Making a bootstrap see the offset charge of a circuit of four Josephson junctions on three islands

Superconducting islands 1, 2 and 3 and the ground, 0, are joined by the junctions 1–0, 1–2 (flux phase π), 1–3 (area 0.5) and 2–0. A junction of the default area, 1, has capacitance C and Josephson energy 3, in units of e²/2C. A further capacitance C joins each of 1–2 and 2–3. H = 4(n − g)ᵀc⁻¹(n − g) + V, where c is the capacitance matrix in units of C, nⱼ = −i ∂/∂φⱼ counts Cooper pairs, with no cut-off, the offset charges are g = (0.4, 0.75, 0.75), and
  V = −3 cos φ₁ − 3 cos φ₂ − 1.5 cos(φ₁ − φ₃) + 3 cos(φ₁ − φ₂).
Bound the ground energy E₀.

Bounds, including those on the charging energy, ε and the shift, are rounded outwards (lower ones down, upper ones up). Gaps and percentages come from the printed numbers.

Here c = [3.5, −2, −0.5; −2, 4, −1; −0.5, −1, 1.5], so the charging energy at g = 0 is (40n₁² + 56n₁n₂ + 64n₁n₃ + 40n₂² + 72n₂n₃ + 80n₃²)/17. With the offsets it is (200n₁² + 280n₁n₂ + 320n₁n₃ + 200n₂² + 360n₂n₃ + 400n₃² − 610n₁ − 682n₂ − 998n₃ + 752)/85. With uⱼ = exp(iφⱼ), n − g has the same commutators as n, so squares alone can't prove more than the ground energy at g = 0. But charges are integers, which makes each of these products P nonnegative:
  n₁(n₁ − 1), n₂(n₂ − 1), n₃(n₃ − 1), (n₁ + n₂ − 1)(n₁ + n₂ − 2), (n₁ + n₃ − 1)(n₁ + n₃ − 2), (n₂ + n₃ − 1)(n₂ + n₃ − 2), (n₁ − n₃)(n₁ − n₃ + 1), (n₁ − n₂)(n₁ − n₂ + 1), (n₂ − n₃)(n₂ − n₃ − 1), (n₁ + n₂ + n₃ − 1)(n₁ + n₂ + n₃ − 2)

Subtracting
  0.7n₃(n₃ − 1)
leaves the charging energy (400n₁² + 560n₁n₂ + 640n₁n₃ + 400n₂² + 720n₂n₃ + 681n₃² − 1220n₁ − 1364n₂ − 1877n₃ + 1504)/170, which is at least 0.1156 for all real n. Its offset can only raise the energy, so E₀ ≥ 0.1156 + min ε, where ε is the local energy of any exp F under (400n₁² + 560n₁n₂ + 640n₁n₃ + 400n₂² + 720n₂n₃ + 681n₃²)/170 + V. Take
  F = 0.6 cos φ₁ + 0.6 cos φ₂ + 0.3 cos(φ₁ − φ₃) − 0.7 cos(φ₁ − φ₂)
  ∂₁F = −0.6 sin φ₁ − 0.3 sin(φ₁ − φ₃) + 0.7 sin(φ₁ − φ₂)
  ∂₂F = −0.6 sin φ₂ − 0.7 sin(φ₁ − φ₂)
  ∂₃F = 0.3 sin(φ₁ − φ₃)
  ε = (−44529 − 43920 cos φ₁ − 43920 cos φ₂ − 2880 cos φ₃ + 14400 cos 2φ₁ + 20160 cos(φ₁ + φ₂) − 24540 cos(φ₁ − φ₃) + 48240 cos(φ₁ − φ₂) + 14400 cos 2φ₂ + 6720 cos(φ₂ − φ₃) + 2880 cos(2φ₁ − φ₃) − 10080 cos(2φ₁ − φ₂) − 2880 cos(φ₁ + φ₂ − φ₃) + 2880 cos(φ₁ − φ₂ − φ₃) − 10080 cos(φ₁ − 2φ₂) + 3969 cos(2φ₁ − 2φ₃) − 6720 cos(2φ₁ − φ₂ − φ₃) + 11760 cos(2φ₁ − 2φ₂))/34000
A sum of squares proves ε ≥ −3.41, so E₀ ≥ −3.2944. On the charge states (−1, 1, 1), (−1, 2, 1), (0, 1, 1), (0, 2, 1), (1, 0, 1), (1, 1, 0),
  H = [242/85, −1.5, −1.5, 0, 0, 0; −1.5, 48/17, 1.5, −1.5, 0, 0; −1.5, 1.5, 32/85, −1.5, 1.5, −0.75; 0, −1.5, −1.5, 62/17, 0, 0; 0, 0, 1.5, 0, 64/85, 0; 0, 0, −0.75, 0, 0, 28/17],
and the vector (0.28, −0.16, 1, 0.23, −0.61, 0.22) gives E₀ ≤ −1.71.

Level L imposes ⟨O†O⟩ ≥ 0 on products of up to L of V's exponentials, or up to L − 1 and one charge, and ⟨O†PO⟩ ≥ 0 on products of up to L − 1. The duals are checked exactly. The gap is the distance to the best upper bound, relative to the shift E₀(g) − E₀(0) ≈ 0.161.

L | free moments | lower bound without P | with P | gap | seconds
1 | 38 | −3.28 | −3.25 | 5.2 | 0.05
2 | 340 | −2.6231 | −2.4981 | 0.49 | 7

A trial state with all |nⱼ| ≤ 9 gives E₀ ≤ −2.420. At g = 0, the last bound without P and a similar trial state put E₀(0) in [−2.6231, −2.5818], so the shift lies in [0.083, 0.204]. At level 2 the heaviest term with P is about 1.1 O†PO, with P = n₃(n₃ − 1) and O ≈ 1 + 0.1u₂ + 0.1u₁⁻¹ − 0.1u₁u₃⁻¹ + 0.1u₁u₂⁻¹ − 0.2u₁⁻¹u₂ − 0.2u₁⁻¹u₃, rounded to tenths and without any smaller terms.

kept at level 2 (selected cases) | lower bound | part of the full gain
no P | −2.6231 | 0%
only ⟨P⟩ ≥ 0 | −2.5906 | 26.0%
only single islands' P | −2.5038 | 95.4%
only P = n₁(n₁ − 1) | −2.6033 | 15.8%
only P = n₂(n₂ − 1) | −2.6119 | 9.0%
only P = n₃(n₃ − 1) | −2.5254 | 78.2%
only P = (n₁ + n₂ − 1)(n₁ + n₂ − 2) | −2.6190 | 3.3%
only P = (n₁ + n₃ − 1)(n₁ + n₃ − 2) | −2.6216 | 1.2%
only P = (n₂ + n₃ − 1)(n₂ + n₃ − 2) | −2.5999 | 18.6%
only P = (n₁ + n₂ + n₃ − 1)(n₁ + n₂ + n₃ − 2) | −2.6168 | 5.0%
everything | −2.4981 | 100%

The last optimum without P has ⟨n⟩ = g, and its least ⟨P⟩ is ⟨n₃(n₃ − 1)⟩ = −0.089, which no integer charge allows.

As the first offset varies, with the products P shifted to follow it:

g₁ | E₀, from level 2 and a trial state
0 | [−2.35, −2.16]
0.2 | [−2.426, −2.331]
0.6 | [−2.485, −2.403]
0.8 | [−2.40, −2.27]